Anticommuting sets for eight Majorana fermions with six couplings

The γᵢ are Hermitian, with γᵢγⱼ + γⱼγᵢ = 2δᵢⱼ, and act on 16 states, of both fermion parities. A string is a Hermitian product such as iγ₁γ₂, and squares to 1. Enclose the lowest eigenvalue E₀ of
  (a) H = 3γ₁γ₃γ₄γ₇ − 4γ₁γ₄γ₇γ₈ + 2γ₂γ₃γ₄γ₅ − 3γ₂γ₄γ₅γ₈ + 4γ₂γ₅γ₆γ₈ − 3γ₃γ₄γ₆γ₇
  (b) H = −γ₁γ₃γ₄γ₇ − γ₁γ₄γ₇γ₈ + 2γ₂γ₃γ₄γ₅ − γ₂γ₄γ₅γ₈ + 2γ₂γ₅γ₆γ₈ − γ₃γ₄γ₆γ₇
  (c) H = γ₁γ₃γ₄γ₇ − γ₁γ₄γ₇γ₈ − 2γ₂γ₃γ₄γ₅ + 2γ₂γ₄γ₅γ₈ − γ₂γ₅γ₆γ₈ − 2γ₃γ₄γ₆γ₇

Bounds are rounded outwards (lower ones down, upper ones up). Percentages come from the rounded numbers as printed.

(a) Giving each term its own lowest eigenvalue, E₀ ≥ −19. These terms anticommute:
  γ₁γ₃γ₄γ₇ with γ₁γ₄γ₇γ₈, γ₂γ₄γ₅γ₈, γ₃γ₄γ₆γ₇
  γ₁γ₄γ₇γ₈ with γ₂γ₃γ₄γ₅, γ₂γ₅γ₆γ₈
  γ₂γ₃γ₄γ₅ with γ₂γ₄γ₅γ₈
  γ₂γ₄γ₅γ₈ with γ₂γ₅γ₆γ₈, γ₃γ₄γ₆γ₇
  γ₂γ₅γ₆γ₈ with γ₃γ₄γ₆γ₇
A sum Σ aP of mutually anticommuting strings squares to Σ a², so it is at least −√(Σ a²). Splitting the terms into such groups,
  3γ₁γ₃γ₄γ₇ − 4γ₁γ₄γ₇γ₈ ≥ −√(9 + 16) = −5
  −3γ₃γ₄γ₆γ₇ − 3γ₂γ₄γ₅γ₈ + 4γ₂γ₅γ₆γ₈ ≥ −√(9 + 9 + 16) = −√34
  2γ₂γ₃γ₄γ₅ ≥ −2
and E₀ ≥ −7 − √34 ≥ −12.8310.

Putting a = ⟨P⟩ gives Σ⟨P⟩² ≤ 1 on any such set. These inequalities can be added with weights, even where the sets overlap. The weighted sets
  1 × {γ₁γ₃γ₄γ₇, γ₂γ₄γ₅γ₈, γ₃γ₄γ₆γ₇}
  8 × {γ₂γ₄γ₅γ₈, γ₂γ₅γ₆γ₈, γ₃γ₄γ₆γ₇}
  5 × {γ₁γ₃γ₄γ₇, γ₁γ₄γ₇γ₈}
  4 × {γ₁γ₄γ₇γ₈, γ₂γ₃γ₄γ₅}
add up to 6⟨γ₁γ₃γ₄γ₇⟩² + 9⟨γ₁γ₄γ₇γ₈⟩² + 4⟨γ₂γ₃γ₄γ₅⟩² + 9⟨γ₂γ₄γ₅γ₈⟩² + 8⟨γ₂γ₅γ₆γ₈⟩² + 9⟨γ₃γ₄γ₆γ₇⟩² ≤ 18. By Cauchy–Schwarz, with each squared coupling divided by its coefficient in that sum,
  ⟨H⟩² ≤ 18·(9/6 + 16/9 + 4/4 + 9/9 + 16/8 + 9/9) = 149,
so E₀ ≥ −√149 ≥ −12.2066.

For an upper bound, start from the uniform mixture with γ₂γ₃γ₄γ₅ = γ₁γ₃γ₄γ₇ = γ₂γ₅γ₆γ₈ = −1. With c = cos θ and s = sin θ, U = exp(iθG/2) has U†PU = cP + i·sPG if P anticommutes with G. Apply U in turn for
  G = iγ₄γ₆, c₁ = 4/5, s₁ = −3/5
  G = iγ₁γ₆, c₂ = 24/25, s₂ = −7/25
Only products of the fixed strings have nonzero means in the starting state, so ⟨γ₁γ₃γ₄γ₇⟩ = ⟨γ₂γ₅γ₆γ₈⟩ = −c₁c₂ = −96/125, ⟨γ₁γ₄γ₇γ₈⟩ = −s₁c₂ = 72/125, ⟨γ₂γ₃γ₄γ₅⟩ = −c₁ = −4/5, ⟨γ₂γ₄γ₅γ₈⟩ = −s₁ = 3/5, ⟨γ₃γ₄γ₆γ₇⟩ = −c₁s₂ = 28/125. This gives ⟨H⟩ = 3·(−96/125) − 4·(72/125) + 2·(−4/5) − 3·(3/5) + 4·(−96/125) − 3·(28/125) = −11.752.

Hence −12.2066 ≤ E₀ ≤ −11.752, a gap of 3.9% of the trial energy's depth below the spectrum's mean (at 0). Numerically (uncertified) E₀ ≈ −12.0630, so the upper bound has 68% of the slack.

(b) Term by term, E₀ ≥ −8. Grouping the terms,
  2γ₂γ₃γ₄γ₅ − γ₁γ₄γ₇γ₈ ≥ −√(4 + 1) = −√5
  −γ₃γ₄γ₆γ₇ − γ₂γ₄γ₅γ₈ + 2γ₂γ₅γ₆γ₈ ≥ −√(1 + 1 + 4) = −√6
  −γ₁γ₃γ₄γ₇ ≥ −1
and E₀ ≥ −1 − √5 − √6 ≥ −5.6856.

The weighted sets
  1 × {γ₁γ₃γ₄γ₇, γ₂γ₄γ₅γ₈, γ₃γ₄γ₆γ₇}
  2 × {γ₂γ₄γ₅γ₈, γ₂γ₅γ₆γ₈, γ₃γ₄γ₆γ₇}
  2 × {γ₁γ₄γ₇γ₈, γ₂γ₃γ₄γ₅}
add up to ⟨γ₁γ₃γ₄γ₇⟩² + 2⟨γ₁γ₄γ₇γ₈⟩² + 2⟨γ₂γ₃γ₄γ₅⟩² + 3⟨γ₂γ₄γ₅γ₈⟩² + 2⟨γ₂γ₅γ₆γ₈⟩² + 3⟨γ₃γ₄γ₆γ₇⟩² ≤ 5. By Cauchy–Schwarz,
  ⟨H⟩² ≤ 5·(1 + 1/2 + 4/2 + 1/3 + 4/2 + 1/3) = 185/6,
so E₀ ≥ −5.5528.

For an upper bound, start from the uniform mixture with γ₂γ₃γ₄γ₅ = γ₂γ₅γ₆γ₈ = −1, γ₁γ₃γ₄γ₇ = 1. Apply U for
  G = iγ₁γ₆, c₁ = 24/25, s₁ = 7/25
Then ⟨γ₁γ₃γ₄γ₇⟩ = c₁ = 24/25, ⟨γ₁γ₄γ₇γ₈⟩ = ⟨γ₂γ₄γ₅γ₈⟩ = 0, ⟨γ₂γ₃γ₄γ₅⟩ = −1, ⟨γ₂γ₅γ₆γ₈⟩ = −c₁ = −24/25, ⟨γ₃γ₄γ₆γ₇⟩ = s₁ = 7/25. This gives ⟨H⟩ = −24/25 + 2·(−1) + 2·(−24/25) − 7/25 = −5.16.

Hence −5.5528 ≤ E₀ ≤ −5.16, a gap of 7.6% of the trial energy's depth below the spectrum's mean (at 0). Numerically E₀ ≈ −5.1918, so the lower bound has 92% of the slack.

(c) Term by term, E₀ ≥ −9. Grouping the terms,
  −2γ₂γ₃γ₄γ₅ − γ₁γ₄γ₇γ₈ ≥ −√(4 + 1) = −√5
  −2γ₃γ₄γ₆γ₇ + 2γ₂γ₄γ₅γ₈ − γ₂γ₅γ₆γ₈ ≥ −√(4 + 4 + 1) = −3
  γ₁γ₃γ₄γ₇ ≥ −1
and E₀ ≥ −4 − √5 ≥ −6.2361.

The weighted sets
  1 × {γ₂γ₃γ₄γ₅, γ₂γ₄γ₅γ₈}
  5 × {γ₁γ₃γ₄γ₇, γ₂γ₄γ₅γ₈, γ₃γ₄γ₆γ₇}
  5 × {γ₂γ₄γ₅γ₈, γ₂γ₅γ₆γ₈, γ₃γ₄γ₆γ₇}
  6 × {γ₁γ₄γ₇γ₈, γ₂γ₃γ₄γ₅}
add up to 5⟨γ₁γ₃γ₄γ₇⟩² + 6⟨γ₁γ₄γ₇γ₈⟩² + 7⟨γ₂γ₃γ₄γ₅⟩² + 11⟨γ₂γ₄γ₅γ₈⟩² + 5⟨γ₂γ₅γ₆γ₈⟩² + 10⟨γ₃γ₄γ₆γ₇⟩² ≤ 17. By Cauchy–Schwarz,
  ⟨H⟩² ≤ 17·(1/5 + 1/6 + 4/7 + 4/11 + 1/5 + 4/10) = 74681/2310,
so E₀ ≥ −5.6859.

For an upper bound, start from the uniform mixture with γ₂γ₃γ₄γ₅ = γ₃γ₄γ₆γ₇ = 1. Apply U in turn for
  G = iγ₃γ₈, c₁ = 15/17, s₁ = −8/17
  G = iγ₁γ₆, c₂ = 4/5, s₂ = 3/5
  G = iγ₁γ₂γ₃γ₅γ₇γ₈, c₃ = 24/25, s₃ = −7/25
  G = iγ₂γ₃γ₄γ₅γ₇γ₈, c₄ = 24/25, s₄ = −7/25
Then ⟨γ₁γ₃γ₄γ₇⟩ = −c₁s₂c₃c₄ + s₁s₃c₄ = −768/2125, ⟨γ₁γ₄γ₇γ₈⟩ = −s₁s₂c₃c₄ − c₁s₃c₄ = 26424/53125, ⟨γ₂γ₃γ₄γ₅⟩ = c₁c₃ − s₁s₂s₃ = 96/125, ⟨γ₂γ₄γ₅γ₈⟩ = s₁c₃ + c₁s₂s₃ = −3/5, ⟨γ₂γ₅γ₆γ₈⟩ = −c₁c₂s₄ = 84/425, ⟨γ₃γ₄γ₆γ₇⟩ = c₁c₂c₄ = 288/425. This gives ⟨H⟩ = −768/2125 − 26424/53125 − 2·(96/125) + 2·(−3/5) − 84/425 − 2·(288/425) ≤ −5.1477.

Hence −5.6859 ≤ E₀ ≤ −5.1477, a gap of 10% of the trial energy's depth below the spectrum's mean (at 0). Numerically E₀ ≈ −5.6539, so the upper bound has 94% of the slack.